Where are the electrons of Hf⁴¹⁺?

Hf⁴¹⁺ (gallium-like hafnium) has 31 electrons and a fixed nucleus, with H = Σᵢ(−½∇ᵢ² − 72/rᵢ) + W (continuum, nonrelativistic, atomic units), where W sums 1/rᵢⱼ over 465 pairs. Let n count the electrons within R of the nucleus. Bound ⟨n⟩ in an exact ground state, of energy E, for R = 0.028, 0.1, 0.17 and 0.5 bohr.

Bounds are rounded outwards (lower ones down, upper ones up). The gap and percentages come from the printed numbers.

The Hartree–Fock determinant [Ar] 3d¹⁰ 4s² 4p ²P° gives E ≤ −13248. So for any number t, a lower bound L on H + tn gives, in the ground state, t⟨n⟩ ≥ L − E ≥ L + 13248. Smearing the 31 electrons to Gaussians of width s lowers their repulsion, and their difference from a screening charge (charges q shaped like exp(−r²/a²)) has a positive Coulomb energy. Dropping that square gives Onsager's inequality W ≥ Σᵢu(rᵢ) − D, with u(r) = maxₛ[Σq erf(r/√(a² + s²))/r − 1/(√(2π)s)] and D = ΣΣqq′/√(π(a² + a′²)). That leaves independent electrons, whose lowest levels we add up. At t = 0, (q, a) = (1.6, 0.02), (6.1, 0.058), (17.4, 0.16), (5.8, 0.33) gives D ≤ 2641.96 (the unrounded sum of self-energies near 51.1, 256, 755, 40.7 and cross terms near 180, 195, 31.7, 704, 119, 311). At a few radii, with one term for each Gaussian and the smeared electron's self-energy last, adding the terms as rounded:

r | best s | u(r) | screened charge 72 − ru
0.01 | 0.014 | 70 + 114 + 122 + 20 − 28 = 298 | 69.0
0.02 | 0.016 | 58 + 110 + 121 + 20 − 25 = 284 | 66.3
0.05 | 0.026 | 31.0 + 89.6 + 117.4 + 19.6 − 15.3 = 242.3 | 59.9
0.1 | 0.041 | 16.0 + 58.2 + 105.8 + 19.1 − 9.7 = 189.4 | 53.1
0.2 | 0.070 | 8.0 + 30.4 + 77.8 + 17.3 − 5.7 = 127.8 | 46.4
0.5 | 0.20 | 3.20 + 12.19 + 34.60 + 10.82 − 1.99 = 58.82 | 42.6
1 | 0.45 | 1.60 + 6.09 + 17.35 + 5.73 − 0.89 = 29.88 | 42.1

Lower bounds on the filled levels of −½∇² − 72/r + u are 1s² −2309.14, 2s² −441.26, 2p⁶ −427.29, 3s² −152.73, 3p⁶ −146.25, 3d¹⁰ −134.09, 4s² −74.89, 4p −72.04, so E ≥ −10810.22 − 2641.96 ≥ −13453. That gap, 205 or 1.5% of the upper bound's size, gets divided by t, so t can't be small, while a large t distorts the atom.

The term tn is a barrier of radius R for t > 0, which bounds the count from below, and a well for t < 0, which bounds it from above. The screening is refitted each time. The table has the best t tried from a round series, and, if that gives information, a smaller and a larger one.

R | t | L | count
0.028 | 500 | −12504 | ≥ 1.4
0.028 | 1000 | −11645 | ≥ 1.6
0.028 | 2000 | −10254 | ≥ 1.4
0.028 | −500 | −14498 | ≤ 2.5
0.028 | −1000 | −15658 | ≤ 2.5
0.028 | −2000 | −18471 | ≤ 2.7
0.1 | 100 | −12497 | ≥ 7.5
0.1 | 200 | −11628 | ≥ 8.1
0.1 | 500 | −9753 | ≥ 6.9
0.1 | −100 | −14503 | ≤ 12.6
0.1 | −200 | −15671 | ≤ 12.2
0.1 | −500 | −20054 | ≤ 13.7
0.17 | 50 | −12650 | ≥ 11.9
0.17 | 100 | −11947 | ≥ 13.0
0.17 | 200 | −10730 | ≥ 12.5
0.17 | −50 | −14365 | ≤ 22.4
0.17 | −100 | −15374 | ≤ 21.3
0.17 | −200 | −17612 | ≤ 21.9
0.5 | 50 | −11991 | ≥ 25.1
0.5 | 100 | −10604 | ≥ 26.4
0.5 | 200 | −9112 | ≥ 20.6
0.5 | −1000 | −44388 | ≤ 31.2 (no information)

For the barrier of height 200 and radius 0.1, (q, a) = (1.7, 0.021), (4.6, 0.062), (18, 0.17), (6.6, 0.36) gives D ≤ 2317.97 and, per electron, the lower bounds 1s² −2140.17, 2s² −341.45, 2p⁶ −303.81, 3s² −136.69, 3p⁶ −130.04, 3d¹⁰ −126.28, 4s² −70.00, 4p −67.44, so H + tn ≥ −9309.96 − 2317.97 ≥ −11628. Hence ⟨n⟩ ≥ (−11628 + 13248)/200 ≥ 8.1. Keeping the screening of t = 0 would give only 7.9.

For the well of depth 200 and radius 0.1, (q, a) = (1.5, 0.019), (8, 0.059), (15.7, 0.14), (5.7, 0.31) gives D ≤ 3054.59 and, per electron, the lower bounds 1s² −2475.52, 2p⁶ −572.40, 2s² −567.10, 3s² −162.30, 3d¹⁰ −160.97, 3p⁶ −155.20, 4s² −77.84, 4p −75.13, so H + tn ≥ −12615.95 − 3054.59 ≥ −15671. Hence ⟨n⟩ ≤ (−15671 + 13248)/(−200) ≤ 12.2.

Taking the best rows, and that the count lies between 0 and 31:

R | subshells with ⟨r⟩ < R | determinant's count | certified count | enclosed charge 72 − ⟨n⟩
0.028 | 1s | 2.0 | 1.6 to 2.5 | 69.5 to 70.4
0.1 | 1s 2s 2p | 9.9 | 8.1 to 12.2 | 59.8 to 63.9
0.17 | 1s 2s 2p | 16.9 | 13.0 to 21.3 | 50.7 to 59.0
0.5 | 1s 2s 2p 3s 3p 3d 4s 4p | 30.0 | 26.4 to 31.0 | 41.0 to 45.6

The intervals span 45%, 41%, 49% and 15% of the determinant's counts. On average at most 4.6 electrons lie beyond 0.5 bohr.